Certifying the spin gap of an acyclic C₁₂H₁₄ cation in the Hubbard model

The neutral parent is C₁₂H₁₄, with the SMILES [CH2]C(=C)C(=CC=CC=C)C([CH2])=C. Its 12 carbons, numbered in that order, have one π orbital each, and the 11 bonds are 1–2–3, 4–5–6–7–8–9, 10–11, 2–4, 4–10 and 10–12. The Hamiltonian is H = −t Σ hᵢⱼ + U Σ nᵢ↑nᵢ↓, where hᵢⱼ = Σσ (c†ᵢσ cⱼσ + h.c.) hops along a bond. Here t = 1 and U = 3, so energies are in units of t.

For 11 π electrons in this finite lattice model, E(S) is the lowest energy with total spin S. Which spin lies lowest, and by how much?

Bounds are rounded outwards (lower ones down, upper ones up). Gaps and ratios come from the rounded numbers.

The Hückel levels are ±2.196, ±1.702, ±1.414, ±1.076, ±0.352 and 0 (twice), so 11 free electrons leave an open shell, with one in the two orbitals at 0. That level is spanned by |1⟩ − |3⟩ and |11⟩ − |12⟩, which share no atom. The table has the first four of the six possible spins.

S | multiplets | free electrons | E(S) ≤ (Lanczos vector)
1/2 | 339,768 | −13.48 | −8.2142
3/2 | 283,140 | −13.13 | −8.2555
5/2 | 94,380 | −11.70 | −7.4161
7/2 | 13,728 | −9.21 | −6.0233

The trial states suggest Δ = E(1/2) − E(3/2) ≈ 0.0413, but a positive lower bound on Δ needs a lower bound on E(1/2) above −8.2555. We minimize ⟨H⟩ over moments for which ⟨A†B⟩ is a positive semidefinite matrix, and verify the dual solution in interval arithmetic. The sector enters as ⟨A†Z⟩ = 0 for Z = Σnᵢ − 11 and the total Sᶻ − S and S⁺, which annihilate a multiplet's top state. Moments are averaged over the eight permutations of the atoms that preserve H. Rung 0 draws A and B from 1, cᵢσ, nᵢ, nᵢ↑nᵢ↓, cᵢ↑cᵢ↓ and the spins Sᵢ, and each later rung adds a family, all together with adjoints, spin-rotated images and i ↔ j.

rung | added | moments | seconds | E(1/2) ≥ | E(3/2) ≥ | Δ ≥ | Δ ≤
0 | – | 431 and 431 | 0.8 | −13.4794 | −13.1277 | −5.2239 | 4.9135
1 | nᵢ↓cᵢ↑ on the 12 atoms | 617 and 617 | 1 | −9.3822 | −9.0518 | −1.1267 | 0.8376
2 | Sᶻᵢcⱼ↑ + S⁻ᵢcⱼ↓ on the 11 bonds | 1195 and 1195 | 4.1 | −8.8093 | −8.6022 | −0.5538 | 0.3880
3 | Sᶻᵢcₖ↑ + S⁻ᵢcₖ↓ on the 13 pairs i, k two bonds apart | 2202 and 2202 | 17 | −8.6043 | −8.4993 | −0.3488 | 0.2851
4 | c†ⱼ↓cᵢ↑cᵢ↓ on the 11 bonds | 3324 and 3324 | 39 | −8.5699 | −8.4678 | −0.3144 | 0.2536
5 | c†ᵢσ cⱼσ′ and cᵢσ cⱼσ′ on the 11 bonds | 3970 and 3970 | 67 | −8.5194 | −8.4189 | −0.2639 | 0.2047

No rung proves Δ > 0: the last leaves 0.3052 between the bounds on E(1/2), which is 7.4 times the expected gap. The differences of each rung's two lower bounds, −0.3304, −0.2071, −0.1050, −0.1021 and −0.1005 from rung 1 on, are only estimates, and rungs 1, 2, 3, 4 and 5 have the sign opposite to the trial states'.

Fixing Sᶻ = 1/2 alone could never prove this order, since the quartet has such a component too. At rung 2 the bound with no condition on the spin is −8.8334, against −8.8093 for S = 1/2.

Some uncertified moments at rung 5, beside the symmetry-averaged trial states', are:

moment | S = 1/2, optimum | S = 1/2, trial | S = 3/2, optimum | S = 3/2, trial
⟨Sᶻ₁⟩ | 0.127 | 0.029 | 0.315 | 0.328
⟨Sᶻ₂⟩ | −0.030 | −0.014 | −0.071 | −0.092
⟨Sᶻ₄⟩ | 0.019 | 0.079 | 0.083 | 0.100
⟨Sᶻ₅⟩ | 0.004 | 0.070 | 0.052 | 0.043
⟨Sᶻ₆⟩ | 0.001 | −0.009 | 0.013 | −0.007
⟨Sᶻ₇⟩ | 0.014 | 0.148 | 0.107 | 0.127
⟨Sᶻ₈⟩ | −0.005 | −0.060 | −0.030 | −0.055
⟨Sᶻ₉⟩ | 0.020 | 0.185 | 0.157 | 0.162
⟨h₁₂⟩ | 1.057 | 1.060 | 1.040 | 1.060
⟨h₂₄⟩ | 0.839 | 0.808 | 0.856 | 0.820
⟨h₄₅⟩ | 1.089 | 1.065 | 1.038 | 1.061
⟨h₅₆⟩ | 1.105 | 1.161 | 1.133 | 1.154
⟨h₆₇⟩ | 1.164 | 1.115 | 1.127 | 1.146
⟨h₇₈⟩ | 1.009 | 0.994 | 1.032 | 0.982
⟨h₈₉⟩ | 1.314 | 1.331 | 1.292 | 1.353
electrons per orbital at −1.076 | 1.789 | 1.826 | 1.771 | 1.813
electrons per orbital at −0.352 | 1.210 | 0.968 | 1.012 | 0.974
electrons per orbital at 0.000 | 0.891 | 1.000 | 0.984 | 1.000
electrons per orbital at 0.352 | 0.217 | 0.178 | 0.236 | 0.153
electrons per orbital at 1.076 | 0.120 | 0.135 | 0.121 | 0.128

For other values of U the first rungs give these lower bounds on Δ.

U | E(3/2) ≤ | E(1/2) ≤ | difference | rung 1 | rung 2 | rung 3
1 | −11.128 | −11.225 | −0.097 | −0.479 | −0.287 | −0.195
2 | −9.517 | −9.475 | 0.042 | −0.825 | −0.409 | −0.244
4 | −7.282 | −7.247 | 0.035 | −1.359 | −0.675 | −0.446
8 | −5.137 | −5.124 | 0.013 | −1.762 | −0.866 | −0.610
16 | −3.731 | −3.729 | 0.002 | −1.860 | −0.869 | −0.621